Temple and Lehmann bounds for a sum of two powers in the s wave

In the continuum in three dimensions, H = −∇² + V(r) (ħ = 1, mass ½), with V(r) = r^(5/2) + r. Bound the lowest level E with ℓ = 0, using N-term polynomials in r times r e^(−1.5r) or in r² times r e^(−0.7r²) as reduced radial functions. Errors are relative to the kinetic energy.

Bounds are rounded outwards (lower ones down, upper ones up). Errors and the gap come from the printed numbers.

Temple's bound, E ≥ ⟨H⟩ − σ²/(ρ − ⟨H⟩) with σ² = ⟨H²⟩ − ⟨H⟩², follows from (H − E)(H − ρ) ≥ 0. It needs a ρ above ⟨H⟩ and no higher than the rest of this sector's spectrum. Interval arithmetic shows V ≥ −0.038 + 1.9044r². That harmonic potential, a constant plus b²r² with b = 1.38, adds b(4n + 3) to that constant for n nodes. It therefore has its second level at −0.038 + 1.38·7 ≈ 9.622, so take ρ = 9.622. For reference, node counting gives 4.24300053 < E < 4.24300054, with a kinetic energy near 2.03. The tables give the N-term Ritz upper bound, that state's variance and Temple bound, and Lehmann's lower bound. Brackets give errors from the middle of the node count's interval.

For u = r e^(−1.5r), Hu/u = 3/r − 2.25 + r + r^(5/2). ⟨1/r⟩ = 3/2 = 1.5, ⟨r⟩ = 1 and ⟨r^(5/2)⟩ = 35√3 √π/64 ≈ 1.67890, so ⟨H⟩ ≈ 4.92890. The square is 9/r² − 13.5/r + 11.0625 − 4.5r + 6r^(3/2) + r² − 4.5r^(5/2) + 2r^(7/2) + r⁵, so ⟨H²⟩ ≈ 40.500 − 20.250 + 11.063 − 4.500 + 6.716 + 1.333 − 7.555 + 6.156 + 10.370 ≈ 43.833 and σ² ≈ 19.539. Temple subtracts 19.539/4.6931 ≈ 4.163.
With u normalized and ru added, the matrices of 1, H and H² are S ≈ [[1, 1], [1, 1.33333]], H ≈ [[4.9289, 5.16131], [5.16131, 9.89117]] and G ≈ [[43.8327, 34.7976], [34.7976, 129.712]]. From the unrounded entries, Ritz's equation is λ² − 18.4212λ + 66.3403 ≈ 0. Lehmann's bound, the best Temple bound in the span, is the root below ρ of det(G − ρH − λ(H − ρS)), here λ² − 46.5161λ + 56.4867 ≈ 0.
N | Ritz | its σ² | its Temple bound | Lehmann
1 | 4.93 (34%) | 19.54 | 0.76 (172%) | 0.76 (172%)
2 | 4.92 (33%) | 21.8 | 0.28 (195%) | 1.24 (148%)
3 | 4.48 (12%) | 6.83 | 3.15 (54%) | 3.73 (25%)
4 | 4.291 (2.4%) | 3.311 | 3.66 (29%) | 4.08 (8.0%)
6 | 4.271 (1.4%) | 2.23 | 3.85 (19%) | 4.150 (4.6%)
8 | 4.2456 (0.13%) | 0.424 | 4.166 (3.8%) | 4.227 (0.79%)
At N = 8 (0.1 s), the Ritz state's innermost 1% of probability carries 65% of σ², and its outermost 1% carries 25%.

For u = r e^(−0.7r²), Hu/u = 4.2 + r − 1.96r² + r^(5/2). ⟨r⟩ = 2√35/(7√π) ≈ 0.9536545, ⟨r²⟩ = 15/14 ≈ 1.071429 and ⟨r^(5/2)⟩ ≈ 1.191731, so ⟨H⟩ ≈ 4.245385. The square is 17.64 + 8.4r − 15.464r² + 8.4r^(5/2) − 3.92r³ + 2r^(7/2) + 3.8416r⁴ − 3.92r^(9/2) + r⁵, so ⟨H²⟩ ≈ 17.640000 + 8.010697 − 16.568571 + 10.010538 − 5.340465 + 3.192821 + 7.350000 − 9.176326 + 2.919350 ≈ 18.03804 and σ² ≈ 0.01475. Temple subtracts 0.01475/5.377 ≈ 0.002743.
Adding r²u gives S ≈ [[1, 1.07143], [1.07143, 1.91327]], H ≈ [[4.24539, 4.45326], [4.45326, 12.136]] and G ≈ [[18.038, 17.9912], [17.9912, 90.7214]]. From the unrounded entries, Ritz's equation is λ² − 14.002093λ + 41.409097 ≈ 0. Lehmann's is λ² − 14.140672λ + 41.994099 ≈ 0.
N | Ritz | its σ² | its Temple bound | Lehmann
1 | 4.24539 (0.12%) | 0.01475 | 4.24264 (0.018%) | 4.24264 (0.018%)
2 | 4.24323 (0.011%) | 0.00288 | 4.24269 (0.015%) | 4.24269 (0.015%)
3 | 4.2430202 (0.00097%) | 0.000514 | 4.242924 (0.0038%) | 4.242924 (0.0038%)
4 | 4.243014 (0.00066%) | 0.000406 | 4.242938 (0.0031%) | 4.242938 (0.0031%)
6 | 4.2430045 (0.00020%) | 0.000184 | 4.242970 (0.0015%) | 4.242970 (0.0015%)
8 | 4.2430022 (0.000082%) | 0.000101 | 4.242983 (0.00086%) | 4.242983 (0.00086%)
At N = 8 (0.1 s), the Ritz state's innermost 1% of probability carries 46% of σ², and its outermost 1% carries 10%.

With ρ = 9.622, the tables give at best 4.242983 ≤ E ≤ 4.2430022, a gap of 0.00095%.